Certified correlations of a spin-½ Heisenberg strip with five sites, two triangles and one pendant spin per cell

Each cell n ∈ ℤ has spins aₙ, bₙ, cₙ, dₙ and fₙ of length ½ (ħ = 1), and

H = Σₙ [aₙ·bₙ + aₙ·dₙ + bₙ·cₙ + bₙ·dₙ + cₙ·dₙ + dₙ·fₙ + dₙ·aₙ₊₁].

Bound the mean of O = bₙ·cₙ, averaged over n, in every ground state, and then other correlations.

Bounds, including those on probabilities, are rounded outwards (lower ones down, upper ones up). Widths and probabilities come from the printed bounds.

The spectrum of O runs from −0.75 to 0.25. A matrix-product state of bond dimension χ = 48 has energy at most U = −2.1516 per cell. A ground state of H is a trial state for H + tΣₙO, so if that operator's energy is at least L(t), then t⟨O⟩ ≥ L(t) − U.

For t = 2, that operator is the sum of the translates of

K = a₁·b₁ + a₁·d₁ + 3 b₁·c₁ + b₁·d₁ + c₁·d₁ + d₁·f₁ + d₁·a₂.

The sectors of K begin at −3.073 for total spin 0, −(9 + 2√7)/4 ≈ −3.573 for 1, −1.573 for 2 and 2.25 for 3. So ⟨O⟩ ≥ (−3.573 + 2.1516)/2 ≥ −0.711.

For t = −0.5, take

K = 0.4 a₁·b₁ + 0.6 a₂·b₂ + a₁·d₁ + 0.25 b₁·c₁ + 0.25 b₂·c₂ + b₁·d₁ + c₁·d₁ + d₁·f₁ + d₁·a₂.

The lowest sectors of K begin at −1.889 for total spin 0, −1.9704 for 1 and −1.966 for 2. So ⟨O⟩ ≤ (−1.971 + 2.1516)/(−0.5) ≤ −0.361.

Averaged over translations, any state's density matrix on the consecutive sites a₁, b₁, c₁, d₁, f₁, a₂, b₂, c₂, d₂, f₂, a₃ (written a₁…a₃) has equal marginals on its first and last six spins. Minimizing the energy over all such matrices, at round values of t picked with hindsight from the optimization below, gives:

t | L(t) | ⟨O⟩
−0.5 | −1.937 | ≤ −0.429
−0.2 | −2.0539 | ≤ −0.488
−0.1 | −2.1040 | ≤ −0.476
0.1 | −2.2156 | ≥ −0.640
0.2 | −2.2757 | ≥ −0.621
0.5 | −2.468 | ≥ −0.633

With t optimized for each side, and shown rounded, the interval closes as follows. Each row rests on separate certificates, which are not printed. Widths are fractions of the operator's spectral range.

best cluster tried of each length, by L(0) | L(0) | best t (lower, upper) | ⟨O⟩ | width | time
a₁…a₂ | −2.25001 | 1.5, −0.60 | −0.709 to −0.192 | 52% | 0.3 s
f₁…a₃ | −2.206 | 0.95, −0.454 | −0.688 to −0.312 | 38% | 0.06 s
a₁…c₂ | −2.191 | 0.84, −0.3929 | −0.693 to −0.388 | 31% | 0.1 s
f₁…c₃ | −2.175 | 0.534, −0.309 | −0.666 to −0.425 | 24% | 0.2 s
a₁…f₂ | −2.169 | 0.45, −0.271 | −0.660 to −0.458 | 20% | 0.8 s
a₁…a₃ | −2.1582 | 0.238, −0.175 | −0.620 to −0.489 | 13% | 4 s

Without any U, a₁…a₃ allows −0.75 to 0.25; with U = −1.24999 (χ = 1), −0.75 to 0.25; with U = −2.051 (χ = 2), −0.736 to −0.233; with U = −2.1469 (χ = 4), −0.637 to −0.465.

The same method bounds other means. The last two columns, from the density matrix that gives L(0) and from the trial state, are uncertified.

operator | spectral range | proved on a₁…a₃ | width | at L(0) | trial state
aₙ·bₙ | 1 | −0.485 to −0.339 | 15% | −0.415 | −0.422
aₙ·dₙ | 1 | −0.360 to −0.231 | 13% | −0.296 | −0.286
bₙ·cₙ | 1 | −0.620 to −0.489 | 13% | −0.559 | −0.550
bₙ·dₙ | 1 | 0.102 to 0.186 | 8.4% | 0.149 | 0.142
cₙ·dₙ | 1 | −0.332 to −0.188 | 14% | −0.260 | −0.260
dₙ·fₙ | 1 | −0.539 to −0.420 | 12% | −0.482 | −0.493
dₙ·aₙ₊₁ | 1 | −0.356 to −0.232 | 12% | −0.294 | −0.282
fₙ·aₙ₊₁ | 1 | 0.163 to 0.221 | 5.8% | 0.197 | 0.193
aₙ·cₙ | 1 | 0.216 to 0.246 | 3.0% | 0.235 | 0.235

These averages over n have consequences. The spins aₙ and bₙ are entangled for at least some n, as −0.339 < −0.25, the limit for separable states, and form a singlet with mean probability 58.9 to 73.5%. The spins bₙ and cₙ are entangled for at least some n, as −0.489 < −0.25, and form a singlet with mean probability 73.9 to 87.0%. The term bₙ·dₙ has a positive mean energy, at least 0.102. The spins dₙ and fₙ are entangled for at least some n, as −0.42 < −0.25, and form a singlet with mean probability 67.0 to 78.9%.